16 particles with the Yukawa repulsion exp(−5r)/r in a periodic 3D cell

16 identical classical particles lie in a periodic cell of volume 16, which is a cube. They and their images interact by v(r) = exp(−5r)/r. Enclose e₀, the least value of the energy per particle e.

Bounds, including those on the frustration, are rounded outwards (lower ones down, upper ones up). Gaps come from the printed bounds.

The edges are 2.52, 2.52, 2.52, and the wave exp(2πik·x) with indices (n₁ n₂ n₃) has k² = q/6.35, where q = n₁² + n₂² + n₃². Take Ewald's split v = s + w with s = ∫ exp(−τr²) exp(−6.25/τ) dτ/√(πτ) over τ > π, and let a hat denote the Fourier transform. Then e = b + ½ Σ s(r) + ½ Σ m ŵ(k). The first sum is over a particle's partners and images, averaged over particles, and the second over k ≠ 0, with m = |Σ exp(2πik·x)|²/256. The constant is b = [ŵ(0) − w(0)]/2 = 0.0127881395. Both sums are nonnegative, so e₀ ≥ 0.01278.

A Bravais lattice fits if its reciprocal basis has integer indices with determinant ±16. The best found are:
basis | q | first three r (partners) | ½ Σ s | ½ Σ m ŵ | e, at most
(2 0 2) (0 2 2) (0 2 −2) | 8, 8, 8 | 1.091 (8), 1.26 (6), 1.782 (12) | 0.0052654625 | 0.0026510686 | 0.020704671
(1 −2 1) (0 2 2) (2 2 0) | 6, 8, 8 | 1.045 (4), 1.091 (4), 1.26 (2) | 0.00613 | 0.00305 | 0.02197
(1 −1 −2) (2 −1 1) (2 2 0) | 6, 6, 8 | 0.932 (2), 1.045 (2), 1.091 (2) | 0.00805 | 0.00362 | 0.02446
(1 0 2) (2 2 0) (2 −1 −2) | 5, 8, 9 | 0.945 (2), 1.008 (2), 1.102 (2) | 0.008131 | 0.003831 | 0.02476
None of 304 numerical descents beats the first.

Following Delsarte and Yudin, move a function g(x) = Σ g_k cos(2πk·x)/16 from the first sum to the second. Both stay nonnegative if g lies below s summed over images and g_k ≥ −ŵ(k), and the bound rises by [g₀ − g(0)]/2. Linear programs find g, and Taylor bounds on boxes prove the inequality. Gaps are relative to the 0.00792 between b and the upper bound. Unused waves have g_k = 0, so their ½ Σ m ŵ is dropped, which is listed for the best trial on the same scale. The relaxed (dual) optimum can give an unused wave an impossible m ≤ −0.002, and the first with k² < 5.5 is named.
q up to | waves | lower bound | gap | dropped | violated | seconds
2 | 18 | 0.01414 | 83% | 33% | m(1 1 1) = −0.50 | 0.09
4 | 32 | 0.01707 | 46% | 33% | m(2 1 0) = −0.13 | 0.1
6 | 80 | 0.01801 | 34% | 33% | m(2 2 1) = −0.0071 | 0.1
14 | 250 | 0.0206169 | 1.1% | 0.20% | m(4 1 0) = −0.037 | 0.2 (second of two passes)
22 | 460 | 0.020703830 | 0.011% | under 0.1% | – | 0.5 (second of two passes)
30 | 738 | 0.020704652 | 0.00024% | under 0.1% | – | 0.6 (second of two passes)
So 0.020704652 ≤ e₀ ≤ 0.020704671. The smallest gaps also reflect the solver's tolerance, which tightens from row to row.

Some waves of the best certificate, with m averaged over those related by symmetry (uncertified; 0 means zero within the solvers' tolerance):
indices | number | q | k | ŵ | ŵ + g_k | m, relaxed | m, trial
(1 0 0) | 6 | 1 | 0.397 | 0.0336 | 0.0465 | 0 | 0
(1 1 0) | 12 | 2 | 0.561 | 0.0171 | 0.0226 | 0 | 0
(1 1 1) | 8 | 3 | 0.687 | 0.00892 | 0.0102 | 0 | 0
(2 0 0) | 6 | 4 | 0.794 | 0.00476 | 0.00445 | 0 | 0
(2 1 0) | 24 | 5 | 0.887 | 0.00258 | 0.00116 | 0 | 0
(2 1 1) | 24 | 6 | 0.972 | 0.00142 | 3.6×10⁻⁷ | 0 | 0
(2 2 0) | 12 | 8 | 1.122 | 0.000439 | 0 | 1 | 1
(2 2 1) | 24 | 9 | 1.191 | 0.000247 | 3.1×10⁻⁷ | 0 | 0
(3 0 0) | 6 | 9 | 1.191 | 0.000247 | 6.5×10⁻⁷ | 0 | 0
(3 1 0) | 24 | 10 | 1.255 | 0.000140 | 1.2×10⁻⁷ | 0 | 0
(3 1 1) | 24 | 11 | 1.316 | 7.97×10⁻⁵ | 6.6×10⁻⁵ | 0 | 0

The infinite fcc crystal has e = 0.020627924. This cell provably frustrates it, by between 7.67×10⁻⁵ and 7.68×10⁻⁵ per particle.